Ground state of a quantum graph with one independent loop and seven Dirichlet ends

The wires are AB, BC, BD, BE, DG, EF, FH, GH, CO, CO, DO, EO, FO, GO, HO of length 1. On each, the Hamiltonian is −d²/dx². At an end marked O, ψ = 0. At the vertices A to H, ψ is continuous and its outgoing slopes add up to zero. Bound the lowest level λ₁.

Bounds are rounded outwards (lower ones down, upper ones up), and the tabulated energies are rounded up. Gaps come from the printed bounds.

The total length is 15, and cutting AB would isolate a part from O, so rearrangement onto an interval with one free end gives λ₁ ≥ π²/900 ≥ 0.0109.

The torsion function w solves −w″ = 1. Its vertex values, named after the vertices, obey Σ(own − neighbour's)/ℓ = Σℓ/2, summed over a vertex's wires, of lengths ℓ:

2A − 2B = 1
−A + 4B − C − D − E = 2
−2B + 6C = 3
−2B + 6D − 2G = 3
−2B + 6E − 2F = 3
−2E + 6F − 2H = 3
−2D + 6G − 2H = 3
−2F − 2G + 6H = 3

So (A, B, C, D, E, F, G, H) = (104, 87, 46, 65, 65, 57, 57, 55)/34.

wire | ℓ | w, with x from the first end | maximum | ∫w | ∫w²
AB | 1 | 52/17 − x²/2 | 52/17 at A | 2.892 | 8.387
BC | 1 | 87/34 − 12x/17 − x²/2 | 87/34 at B | 2.039 | 4.281
BD | 1 | 87/34 − 5x/34 − x²/2 | 87/34 at B | 2.319 | 5.412
BE | 1 | 87/34 − 5x/34 − x²/2 | 87/34 at B | 2.319 | 5.412
DG | 1 | 65/34 + 9x/34 − x²/2 | 1.947 at x = 9/34 | 1.877 | 3.531
EF | 1 | 65/34 + 9x/34 − x²/2 | 1.947 at x = 9/34 | 1.877 | 3.531
FH | 1 | 57/34 + 15x/34 − x²/2 | 1.774 at x = 15/34 | 1.730 | 2.996
GH | 1 | 57/34 + 15x/34 − x²/2 | 1.774 at x = 15/34 | 1.730 | 2.996
CO | 1 | 23/17 − 29x/34 − x²/2 | 23/17 at C | 0.760 | 0.731
CO | 1 | 23/17 − 29x/34 − x²/2 | 23/17 at C | 0.760 | 0.731
DO | 1 | 65/34 − 24x/17 − x²/2 | 65/34 at D | 1.039 | 1.386
EO | 1 | 65/34 − 24x/17 − x²/2 | 65/34 at E | 1.039 | 1.386
FO | 1 | 57/34 − 20x/17 − x²/2 | 57/34 at F | 0.922 | 1.085
GO | 1 | 57/34 − 20x/17 − x²/2 | 57/34 at G | 0.922 | 1.085
HO | 1 | 55/34 − 19x/17 − x²/2 | 55/34 at H | 0.892 | 1.015

For a positive function, the least value of −w″/w is a lower bound (Barta), so λ₁ ≥ 1/max w ≥ 0.3269. As a trial state, w gives λ₁ ≤ ∫w/∫w² ≈ 23.12/43.97, at most 0.5259.

Grounding one more vertex (ψ = 0 there) gives a lowest level of at most λ₂. The new torsion function peaks at 13/8 for A, 1.420 for B, 49/20 for C, 64/29 for D, 64/29 for E, 112/41 for F, 112/41 for G and 131/46 for H. With B grounded it has A = 1/2, C = 1/2, D = 11/12, E = 11/12, F = 5/4, G = 5/4, H = 4/3 and peaks on FH and on GH, so Barta gives λ₂ ≥ 0.704.

The energy of w is 23.12/43.97 ≈ 0.5258, and its variance is 15/43.97 − 0.5258² ≈ 0.0647. Temple's bound is 0.5258 − 0.0647/(0.704 − 0.5258), so λ₁ ≥ 0.1627, no better than Barta's 0.3269. Each further step solves −v″ = w and replaces w by v. The table gives its energy and variance, and Temple's bound both with λ₂ ≥ 0.704 and with λ₂ ≥ 1.07, which an exact count of levels proves.

step | upper | variance | lower, with 0.704 | with 1.07 | smaller gap/upper | time so far
1 | 0.52582 | 0.0647 | 0.1627 | 0.4069 | 23% | <1 ms
2 | 0.50591 | 0.00239 | 0.4938 | 0.5016 | 0.85% | 2 ms
3 | 0.503182 | 0.0004164 | 0.50110 | 0.50244 | 0.15% | 4 ms
4 | 0.50264 | 8.7×10⁻⁵ | 0.50220 | 0.50248 | 0.032% | 6 ms